The Hartree–Fock weight in H₃PS, from energy moments

H₃PS has P–S in that order along the threefold axis z, and one H in the yz plane. It has P–H = 1.43 Å, P–S = 1.95 Å and ∠HPS = 119°. Ĥ is the Coulomb Hamiltonian of 14 electrons (20 more are frozen) in 10 orbitals: 7a₁² 8a₁² 3e⁴ 9a₁² 4e⁴ of Hartree–Fock (RHF) in cc-pVDZ, and the lowest 3 of the 4 virtual combinations closest to the STO-3G space. Its rounded integrals define a finite-basis problem, not the continuum one. Energies are in mEh, with totals counted from E(RHF) = −740.005 Eh. The Fock levels are 7a₁ −998 (46% on P), 8a₁ −820 (41% on S), 3e −587 (52% on H), 9a₁ −496 (61% on S), 4e −345 (90% on S), 10a₁ 306 (42% on S) and 5e 367 (55% on P). Percentages are uncertified weights of orbitals on sets of like atoms and, below, of vectors in excitations i → a of the RHF determinant (only the largest are listed).

ψ is the lowest of 2528 ¹A′ states (in Cs), with energy E₀. Bound w = |⟨Φ|ψ⟩|², for the RHF determinant Φ, from its Lanczos coefficients a_k (diagonal) and b_k, which encode its energy moments, and a sharp floor under the second level. Bounds are rounded outwards. Widths are taken from the printed bounds; other table entries, intermediate steps and diagnostics use unrounded values.

As exceptions, (V/D)², the share of the variance and the share of the slack come from the printed numbers.

The second ¹A′ level (95% 4e → 10a₁), rounded down, is β = 304. A verified Cholesky factorization of Ĥ − β plus a rank-one term proves that only ψ lies below it (this step needs the whole matrix, and is not timed below). So w is Φ's whole weight below 304. These are the heaviest excitations in ψ, each with the norm V and mean energy D of its part of ĤΦ, and the first-order weight (V/D)² (all uncertified):
excitation | coupling V | energy D | (V/D)² | weight in ψ
3e² → 5e² | 127 | 1335 | 0.0090 | 0.0087
9a₁ 4e → 10a₁ 5e | 83 | 1171 | 0.0050 | 0.0049
9a₁² → 10a₁² | 64 | 1071 | 0.0036 | 0.0025
8a₁ 3e → 10a₁ 5e | 73 | 1605 | 0.0021 | 0.0023
7a₁ 3e → 10a₁ 5e | 77 | 1719 | 0.0020 | 0.0021

Their V² make up 64% of the variance, b₁² = 245.54². With a₁ = 0, Cantelli's inequality gives w ≥ 304²/(304² + 245.54²) ≈ 0.605. Next, a₂ = 1483.71, so the Ritz values are 741.855 ∓ √(741.855² + 245.54²) = −39.58 and 1523.29. As E₀ is below the first, averaging (Ĥ − 1523.29)² in Φ gives w ≤ (245.54² + 1523.29²)/1562.87² ≈ 0.975 (Gauss). For the other side, the pivots of the Lanczos matrix minus β start from d₁ = −304, with d₂ = 1483.71 − 304 + 245.54²/304 = 1378.0. Closing the chain with a* = β + b₂²/d₂ = 304 + 485.31²/1378.0 = 474.9 makes β an eigenvalue, with the levels −55.1, 304 and 1709.7 (Gauss–Radau) and the lowest eigenvector (1, −0.2244, 0.2054). No spectrum with these moments has less weight below β (Chebyshev–Markov–Stieltjes), so w ≥ 1/(1 + 0.2244² + 0.2054²) ≈ 0.915.

Repeating this for 9 steps (56 ms to find a_k and b_k), the lowest levels also enclose E₀ (Lehmann, Ritz). The last column uses the uncertified w = 0.96745:
k | a_k | b_k | d_k | a* | E₀ ≥ | E₀ ≤ | w ≥ | w ≤ | width/(1 − w)
1 | 0 | 246 | −304 | 106 | −198.4 | 0 | 0.605 | 1 | 12
2 | 1484 | 485 | 1378 | 475 | −55.1 | −39.5 | 0.915 | 0.975 | 1.8
3 | 2261 | 957 | 1786 | 817 | −45.1 | −42.3 | 0.956 | 0.970 | 0.43
4 | 2766 | 1363 | 1949 | 1257 | −43.57 | −42.83 | 0.9643 | 0.9686 | 0.13
5 | 3478 | 1737 | 2221 | 1662 | −43.23 | −42.97 | 0.9663 | 0.9681 | 0.055
6 | 3737 | 1830 | 2076 | 1918 | −43.14 | −43.03 | 0.96698 | 0.96776 | 0.024
7 | 3966 | 1824 | 2049 | 1928 | −43.101 | −43.059 | 0.96724 | 0.96760 | 0.011
8 | 3775 | 1471 | 1847 | 1476 | −43.086 | −43.071 | 0.96737 | 0.96752 | 0.0046
9 | 3052 | 1352 | 1576 | 1464 | −43.0810 | −43.0759 | 0.967420 | 0.967478 | 0.0018

At k = 3, 82% of the slack is in the lower bound, whose spectrum puts 0.017 at 304. The true second level has no weight, and the heaviest excited levels have 0.0027 at 1103 (22% 9a₁ 4e → 10a₁ 5e), 0.0049 at 1181 (40% 3e² → 10a₁ 5e) and 0.0016 at 1375 (41% 3e² → 5e²), uncertified. Lowering β to 130 or 26 would leave w ≥ 0.928 or 0.780. Knowing E₀ = −43.08 would give Eckart's w ≥ 304/347.08 ≈ 0.875, and Gordon's w ≤ 1/(1 + (43.08/245.54)²) ≈ 0.971, and then [0.9605, 0.9682] at k = 2, [0.9662, 0.9678] at k = 3 and [0.96711, 0.96757] at k = 4.

Varying P–S, with new orbitals each time:
P–S | b₁ | a₂ | b₂ | β | w ≥ (Cantelli) | w at k = 2 | w later | heaviest excitation
1.70 Å | 249 | 1512 | 513 | 436 | 0.754 | [0.937, 0.975] | [0.9665, 0.9689] at k = 4 | 0.68% 3e² → 5e²
1.95 Å | 246 | 1484 | 485 | 304 | 0.605 | [0.915, 0.975] | [0.9643, 0.9686] at k = 4 | 0.87% 3e² → 5e²
2.30 Å | 236 | 1341 | 460 | 137 | 0.251 | [0.796, 0.972] | [0.9557, 0.9602] at k = 6 | 1.0% 3e² → 5e²
2.60 Å | 225 | 1306 | 442 | 61 | 0.068 | [0.608, 0.973] | [0.9539, 0.9583] at k = 8 | 1.1% 3e² → 5e²
3.10 Å | 214 | 1301 | 417 | 7 | 0.001 | [0.255, 0.975] | [0.9500, 0.9542] at k = 11 | 2.0% 4e² → 10a₁²